Lowest energy at 5/2 flux quanta per cell in a hexagonal lattice with plane group p3

A spinless charge in the infinite plane has H = (−i∇ − A)² + V, with

V = −0.05 C₁ − 0.05 C₂ − 0.05 C₃ − 0.05 C₄
C₁ = cos x + cos y + cos(x − y)
C₂ = sin x − sin y − sin(x − y)
C₃ = sin(2x − y) − sin(x − 2y) − sin(x + y)
C₄ = cos 2x + cos 2y + cos(2x − 2y)

The coordinates are the phases bᵢ·r of the cell's reciprocal basis, so ∇² = ∂x² + ∂x∂y + ∂y², with energies in units of ħ²b₁²/2m. Reciprocal vectors G = (h, j) have integer entries, and |G|² = h² + hj + j². Lengths are in units of 1/b₁. The field B = curl A is uniform, and B times the cell's area is 2π × 5/2. Bound the bottom E₀ of the spectrum.

Bounds are rounded outwards (lower ones down, upper ones up) unless marked ≈, and the factors exp(−X/2) and √(1 − exp(−X)) below are rounded up. Percentages come from the printed numbers.

The cell's area is 4π²/√0.75, so B ≈ 0.34458056, and without V the Landau levels are (2n + 1)B. Term by term V ≥ −(0.05×3 + 0.05×3 + 0.05×3 + 0.05×3) = −0.6, and subdividing the cell proves V ≥ v = −0.301. Hence E₀ ≥ B + v ≥ 0.0435. By the diamagnetic inequality, E₀ is also at least its value with no field, which plane waves put above −0.0094. To mix the two, let K = (−i∇ − A)² ≥ B and write H = 0.8K + (0.2K + V). The bracket is at least the bottom of −0.2∇² + V, which plane waves put above −0.0433. So E₀ ≥ 0.8B − 0.0433 ≥ 0.2323, better than either.

Let P project on the lowest Landau level. It turns a wave exp(iG·r) into exp(−X/2) times a unitary, with X = |G|²/2B. These are the waves of V and V²:

wave | G² | sum of coefficients' sizes ≤ | X | exp(−X/2) ≤
C₁ | 1 | 3 | 1.451 | 0.485
C₂ | 1 | 3 | 1.451 | 0.485
C₃ | 3 | 3 | 4.35 | 0.114
C₄ | 4 | 3 | 5.804 | 0.055
C₅ = cos(2x − y) + cos(x − 2y) + cos(x + y) | 3 | 3 | 4.35 | 0.114
C₆ = sin 2x − sin 2y − sin(2x − 2y) | 4 | 3 | 5.804 | 0.055
C₈ = sin(3x − y) − sin(2x − 3y) − sin(x + 2y) | 7 | 3 | 10.2 | 0.007
C₉ = cos(3x − 2y) + cos(2x + y) + cos(x − 3y) | 7 | 3 | 10.2 | 0.007
C₁₀ = sin(3x − 2y) − sin(2x + y) − sin(x − 3y) | 7 | 3 | 10.2 | 0.007
C₁₁ = cos 3x + cos 3y + cos(3x − 3y) | 9 | 3 | 13.1 | 0.002
C₁₂ = sin 3x − sin 3y − sin(3x − 3y) | 9 | 3 | 13.1 | 0.002
C₁₃ = cos(4x − 2y) + cos(2x − 4y) + cos(2x + 2y) | 12 | 3 | 17.4 | 0.001
C₁₄ = sin(4x − y) − sin(3x − 4y) − sin(x + 3y) | 13 | 3 | 18.9 | 0.001
C₁₅ = sin(4x − 3y) − sin(3x + y) − sin(x − 4y) | 13 | 3 | 18.9 | 0.001
C₁₆ = cos 4x + cos 4y + cos(4x − 4y) | 16 | 3 | 23.2 | 0.001

So ‖PVP‖ ≤ 0.15×0.485 + 0.15×0.485 + 0.15×0.114 + 0.15×0.055 = 0.17085. Each wave leaks out of the level with amplitude √(1 − exp(−X)), so the squared coupling to higher levels is at most (0.15×0.876 + 0.15×0.876 + 0.15×0.994 + 0.15×0.999)² ≤ 0.3156. It's also at most ‖PV²P‖, and
V² = 0.015 + 0.0025 C₁ − 0.0075 C₂ + 0.0025 C₄ + 0.0075 C₅ + 0.0025 C₆ − 0.0025 C₈ + 0.005 C₉ + 0.0025 C₁₀ + 0.005 C₁₁ + 0.0025 C₁₂ + 0.00125 C₁₃ + 0.0025 C₁₄ + 0.0025 C₁₅ + 0.00125 C₁₆
makes that at most 0.015 + 0.0075×0.485 + 0.0225×0.485 + 0.0075×0.055 + 0.0225×0.114 + 0.0075×0.055 + 0.0075×0.007 + 0.015×0.007 + 0.0075×0.007 + 0.015×0.002 + 0.0075×0.002 + 0.00375×0.001 + 0.0075×0.001 + 0.0075×0.001 + 0.00375×0.001 ≤ 0.0333. The two blocks of H are at least B − 0.17085 ≥ 0.17373 and 3B + v ≥ 0.73274. The 2×2 matrix with that diagonal and squared coupling 0.0333 gives E₀ ≥ 0.1194, which is no improvement. From above, the level's Gaussian state damps each wave by exp(−X). Centred at (0, 0)π, where C₁ ≈ 3.00, C₂ ≈ 0, C₃ ≈ 0 and C₄ ≈ 3.00, it gives E₀ ≤ 0.3090.

The unitaries for (1, 0) and (0, 1) commute up to exp(±2πi × 2/5), so they reduce to 5×5 clock and shift matrices, times phases exp(iθ₁) and exp(iθ₂). Now let P keep N levels. At each θ, Ritz's method gives an upper bound. Any E < (2N + 1)B + v is a lower one if no eigenvalue falls below it on subtracting [PV²P − (PVP)²]/[(2N + 1)B + v − E] (Schur). The best state's energy is stationary in θ, so a grid of half-spacing δ misses it by at most ½Σ|V(G)|(|h| + |j|)²δ² ≈ 1.36δ², an allowance that the lower bounds include.

N | (2N + 1)B + v | E₀ ≥ | E₀ ≤ | width/(B − E₀) | allowance for θ | time
1 | 0.73 | 0.2666 | 0.2936 | 47% | 0.00018 | 1.1 s
2 | 1.42 | 0.2820 | 0.2916 | 17% | 0.00018 | 1.6 s
4 | 2.80 | 0.2866 | 0.2893 | 4.7% | 2.0×10⁻⁵ | 3.7 s
8 | 5.56 | 0.28750 | 0.28776 | 0.46% | 2.3×10⁻⁶ | 11 s
20 | 13.83 | 0.2875393 | 0.2875417 | 0.0042% | 2.3×10⁻⁶ | 49 s

So 0.2875393 ≤ E₀ ≤ 0.2875417, and the lattice lowers the energy by between 0.0570388 and 0.0570413. The lowest level's upper bound alone finds 89% of the proved 0.0570388. At other fields:

flux quanta | B | E₀ | B − E₀
0 | 0 | [−0.0094, −0.0093] | [0.0093, 0.0094]
2 | 0.27566 | [0.2243, 0.2246] | [0.0510, 0.0514]
5/2 | 0.34458056 | [0.2875393, 0.2875417] | [0.0570388, 0.0570413]
6 | 0.82699 | [0.7189, 0.7192] | [0.1077, 0.1081]